A strict-correlation bound on the ground state of four electrons hopping on 10 sites of a triangular lattice

A finite lattice model has four spin-polarized electrons, at most one per site. Along two unit vectors at 60°, the sites are A (1,0), B (3,0), C (0,1), D (1,1), E (2,1), F (3,1), G (1,2), H (2,2), J (0,3), K (1,3):

   A   B
  C D E F
     G H
    J K

The softened Coulomb pair energy 120/√(r² + 2) is rounded to w = 69, 54, 49, 40, 36 at squared distances r² = 1, 3, 4, 7, 9. An attraction −w to each of E and F (−100 on the site itself) gives the rounded site energies v = A −94, B −138, C −85, D −118, E −169, F −169, G −123, H −138, J −89, K −103. With n_i counting the particles on site i, the Hamiltonian is Ĥ = T + Σ v_i n_i + W, where W is the total repulsion and T hops with amplitude −t = −15 along the bonds AC, AD, BE, BF, CD, DE, DG, EF, EG, EH, FH, GH, GJ, GK, HK, JK. E₀ is its lowest eigenvalue.

Bounds are rounded outwards (lower ones down, upper ones up). Gaps come from the printed numbers.

The pair energies are
   B  C  D  E  F  G  H  J  K
A 49 69 69 54 40 49 40 40 36
B    40 54 69 69 49 54 36 40
C       69 49 36 54 40 49 40
D          69 49 69 54 54 49
E             69 69 69 49 54
F                54 69 40 49
G                   69 69 69
H                      54 69
J                         69

Upper bounds. Without hopping, a best configuration (list of occupied sites) is AEFK, with repulsion 54 + 40 + 36 + 69 + 54 + 49 = 302 and site energy −535, so E₀ ≤ −233. A trial vector from diagonalizing 210 states gives E₀ ≤ −313.25, with ⟨n⟩ = A 0.41, B 0.35, C 0.34, D 0.27, E 0.63, F 0.94, G 0.26, H 0.23, J 0.18, K 0.38 (rounding makes them total 3.99). Gaps are relative to the 80.25 that hopping gains.

Lower bounds. For any potential u, Ĥ = (T + Σ (v_i + u_i) n_i) + (W − Σ u_i n_i). The first part describes free fermions, and is at least the sum of its lowest filled levels, which are rounded down here. The second is classical, and is at least its minimum over the 210 configurations.
1. Take u = 0. The filled levels sum to −204.49 − 163.39 − 148.62 − 132.13 = −648.63. The classical minimum is 270, at ABJK (tied with ACFK and BCFJ). So E₀ ≥ −378.63 (gap 81%).
2. Take u = −v, which leaves bare hopping. The filled levels sum to −54.99 − 29.38 − 25.99 + 0.00 = −110.36. The classical minimum is 302 − 535 = −233, at AEFK (tied with BEFJ). So E₀ ≥ −343.36 (gap 38%).
3. Take the mean field of the trial occupations, Σ_{j≠i} w_ij ⟨n_j⟩, rounded and shifted: u = (9, 38, 8, 54, 45, 0, 58, 61, 20, 17). The filled levels sum to −182.59 − 134.11 − 109.53 − 105.67 = −531.90. The classical minimum is 306 − 173 = 133, at BDHJ. So E₀ ≥ −398.90 (gap 107%).
4. Maximize over u, which is Kohn–Sham theory with the strictly correlated functional, and round: u = (5, 31, 0, 41, 59, 42, 43, 45, 0, 10). The filled levels sum to −157.81 − 126.75 − 115.74 − 104.59 = −504.89. The classical minimum is 310 − 124 = 186, at ABGH (tied with 9 others). So E₀ ≥ −318.89 (gap 7.0%).

Before u is rounded, mixtures of the free ground states and of the classical minima share one density, A 0.39, B 0.46, C 0.32, D 0.28, E 0.56, F 0.92, G 0.26, H 0.25, J 0.19, K 0.36 (uncertified; rounding makes them total 3.99). The determinant of the filled levels is itself a trial state, with energy at most −312.0. The gap of 5.64 has two sources: the trial vector lies 0.94 above step 4's sum of levels and 4.70 above its classical minimum. Eight of the vector's likeliest configurations are
configuration | repulsion W | Σu | W − Σu above its minimum | probability
AEFK | 54 + 40 + 36 + 69 + 54 + 49 = 302 | 116 | 0 | 0.097
CEFK | 49 + 36 + 40 + 69 + 54 + 49 = 297 | 111 | 0 | 0.079
DEFK | 69 + 49 + 49 + 69 + 54 + 49 = 339 | 152 | 1 | 0.052
AEFG | 54 + 40 + 49 + 69 + 69 + 54 = 335 | 149 | 0 | 0.050
AEFJ | 54 + 40 + 40 + 69 + 49 + 40 = 292 | 106 | 0 | 0.048
AEFH | 54 + 40 + 40 + 69 + 69 + 69 = 341 | 151 | 4 | 0.043
CEFG | 49 + 36 + 54 + 69 + 69 + 54 = 331 | 144 | 1 | 0.041
CEFH | 49 + 36 + 40 + 69 + 69 + 69 = 332 | 146 | 0 | 0.039

Changing the hopping, with u optimized anew and each gap relative to that hopping's gain:
t | E₀ ≥, with u = 0 | E₀ ≥, best u | E₀ ≤ | gap
1 | −344.2 | −235.19 | −234.15 | 90%
5 | −347.7 | −255.48 | −251.78 | 20%
15 | −378.7 | −318.89 | −313.25 | 7.0%
50 | −607.5 | −563.74 | −554.06 | 3.0%
100 | −967.8 | −928.37 | −916.55 | 1.7%